Quantum Max Cut on a graph with 7 vertices and 10 edges

On 7 qubits, hᵢⱼ = (1 − SWAPᵢⱼ)/2 projects on a singlet. Bound the top eigenvalue λ of Σ hᵢⱼ over the 10 edges 1–2, 1–3, 2–3, 2–5, 3–4, 3–6, 4–5, 5–6, 5–7, 6–7.

Bounds are rounded outwards (lower ones down, upper ones up). Percentages come from the printed bounds, and the share of λ that the matching achieves is rounded down.

Any state's score bounds λ from below. A maximum cut, {1,2,4,6,7} | {3,5}, misses 1–2, 6–7, and scores 8/2 as a product state. Singlets on the matching 2–5, 3–4, 6–7 leave 1/4 on the other edges, and score 3 + 7/4 = 4.75.

From above, a star of d edges has Σh ≤ (d+1)/2, so the positive parts of 2⟨h⟩ − 1 form a fractional matching. Its dual, yᵢ + yⱼ ≥ 1 with y = 1/2 on every vertex, gives λ ≤ (10 + 3.5)/2 = 6.75.

Squares of Hermitian operators are nonnegative, and expand by h² = h and {hᵢⱼ, hᵢₖ} = (hᵢⱼ + hᵢₖ − hⱼₖ)/2. Images are under (1 7)(2 6)(3 5).
  (3 − 2(h₂₅ + h₄₅))² = 9 − 6(h₂₅ + h₄₅) − 2h₂₄, weight 1, 2 images
  (3 − 2(h₁₂ + h₁₃ + h₂₃))² = 9 − 6(h₁₂ + h₁₃ + h₂₃), weight 1, 2 images
The weighted sum is ≥ 0, with constant 2×9 + 2×9 = 36. Dropping non-edges, each coefficient of −h should reach 6:
  1–2, 6–7: 6
  1–3, 5–7: 6
  2–3, 5–6: 6
  2–5, 3–6: 6
  3–4, 4–5: 6
So λ ≤ 36/6 = 6.

Diagonalization certifies 5.44876 ≤ λ ≤ 5.44877. Measured from the lower end, the stars are 24% off and these squares 10%. At level k of a hierarchy, a semidefinite program finds the best sum of squares of degree-k polynomials in Paulis or swaps:
  Pauli level 1 (12 moments): λ ≤ 7.6195, 40% off
  swap level 1 (69 moments): λ ≤ 5.6115, 3.0% off
  Pauli level 2 (69 moments): λ ≤ 5.5395, 1.7% off
  swap level 2 (125 moments, 0.7 s): λ ≤ 5.44877, <0.001% off

Uncertified ⟨h⟩ at swap level 1 (in brackets, the top eigenstate), for one edge of each symmetry class: 0.69 (0.72) on 1–2, 0.35 (0.12) on 1–3, 0.40 (0.55) on 2–3, 0.66 (0.60) on 2–5, 0.71 (0.74) on 3–4. The relaxation puts 7.693 on the 21 pairs within {1…7}, where a total spin ≥ 1/2 allows (7 − 1)(7 + 3)/8 = 7.5. That constraint alone gives 5.5941, closing 11% of the gap.

Total spin 7/2 scores 0. For each lower total spin S, the top eigenvalue, and its bound from swap level 1 with ⟨hS²⟩ = S(S+1)⟨h⟩ imposed:
  S = 5/2, irrep [6,1], dimension 7 − 1 = 6: x/2 ≈ 2.956, where x³ − 11x² + 36x − 35 = 0; bound 2.957
  S = 3/2, irrep [5,2], dimension 21 − 7 = 14: 5.028; bound 5.045
  S = 1/2, irrep [4,3], dimension 35 − 21 = 14: 5.449; bound 5.535
Only S = 1/2 has a bound reaching λ.

By the printed squares alone, the matching achieves 4.75/6 ≥ 79.1% of λ.